A ring of 23 squares around 1/4 of a flux quantum

· · · A B ·
· C D E F G
· H I ○ J K
L M N O P Q
R S T · · ·
U V W · · ·

A flux f = 1/4 threads the hole ○, and the lettered unit squares are field-free, with Neumann walls. Bound the lowest eigenvalue λ₁ of the continuum magnetic Laplacian.

Bounds, including those on the difference between two levels, are rounded outwards (lower ones down, upper ones up). Gaps and that difference come from the printed bounds.

For an upper bound, let ψ have constant modulus, and let its phase change only across the strips from the hole to the outside: O of length 1; AE, HI and JK of length 2. They add like resistors, to Σ1/length = 5/2, so λ₁ ≤ (π/2)²/(23×5/2) ≤ 0.0430.

From below, split ψ into its means on the squares and a remainder, which costs at least π². That gives 1/λ₁ ≤ 1/a + 1/π², where a is the lowest level of the squares' graph Laplacian, with the phase π/2 on NO. Less 0.0159, that matrix has these Gaussian pivots:

square | neighbours | diagonal | pivot
A | B E | 1.9841 | 1.984
B | A F | 1.9841 | 1.480
C | D H | 1.9841 | 1.984
D | C E I | 2.9841 | 2.480
E | A D F | 2.9841 | 1.905
F | B E G J | 3.9841 | 2.365
G | F K | 1.9841 | 1.561
H | C I M | 2.9841 | 2.345
I | D H N | 2.9841 | 1.767
J | F K P | 2.9841 | 2.423
K | G J Q | 2.9841 | 1.658
L | M R | 1.9841 | 1.984
M | H L N S | 3.9841 | 2.879
N | I M O T | 3.9841 | 2.803
O | N P | 1.9841 | 1.627
P | J O Q | 2.9841 | 1.781
Q | K P | 1.9841 | 0.390
R | L S U | 2.9841 | 2.360
S | M R T V | 3.9841 | 2.861
T | N S W | 2.9841 | 1.813
U | R V | 1.9841 | 1.415
V | S U W | 2.9841 | 1.394
W | T V | 1.9841 | 0.0017

All 23 are positive, so a > 0.0159 and λ₁ ≥ 0.0158. On Crouzeix–Raviart triangles of diameter h:

h | edges | Liu's bound | linear Ritz | gap/Ritz | time
1 | 152 | 0.0175 | 0.0231 | 24% | 20 ms
1/2 | 580 | 0.0189 | 0.0212 | 11% | 50 ms
1/4 | 2264 | 0.01957 | 0.02047 | 4.4% | 80 ms
1/8 | 8944 | 0.01983 | 0.02019 | 1.8% | 0.4 s

Given Liu's bound on a higher level, Lehmann–Goerisch with quartic elements encloses two.

f | graph bound | given | λ₁ | λ₂ | strips' bound
1/10 | 0.00266 | λ₃ ≥ 0.485 | 0.003361 to 0.003363 | 0.1576 to 0.1577 | 2π²/2875 ≤ 0.00687
1/5 | 0.0103 | λ₃ ≥ 0.469 | 0.01309 to 0.01310 | 0.1475 to 0.1476 | 8π²/2875 ≤ 0.0275
1/4 | 0.0158 | λ₃ ≥ 0.46 | 0.02001 to 0.02002 | 0.1403 to 0.1404 | π²/230 ≤ 0.0430
3/10 | 0.0223 | λ₃ ≥ 0.452 | 0.02796 to 0.02797 | 0.1320 to 0.1321 | 18π²/2875 ≤ 0.0618
2/5 | 0.0361 | λ₃ ≥ 0.44 | 0.04490 to 0.04491 | 0.1143 to 0.1145 | 32π²/2875 ≤ 0.110
9/20 | 0.0419 | λ₃ ≥ 0.437 | 0.05169 to 0.05170 | 0.1073 to 0.1074 | 81π²/5750 ≤ 0.140
1/2 | 0.0443 | λ₃ ≥ 0.436 | 0.05447 to 0.05448 | 0.1045 to 0.1046 | 2π²/115 ≤ 0.172

At f = 1/2 they avoid crossing by 0.0500 to 0.0502, and the lower quartic state has these probabilities, in percent and uncertified:

   ·    ·    ·  1.0  0.6    ·
   ·  4.7  3.3  1.3  0.3  0.1
   ·  5.7  4.5    ○  0.1 <0.1
 8.5  7.3  5.5  2.5  0.5  0.2
 9.3  8.6  7.6    ·    ·    ·
 9.9  9.5  9.0    ·    ·    ·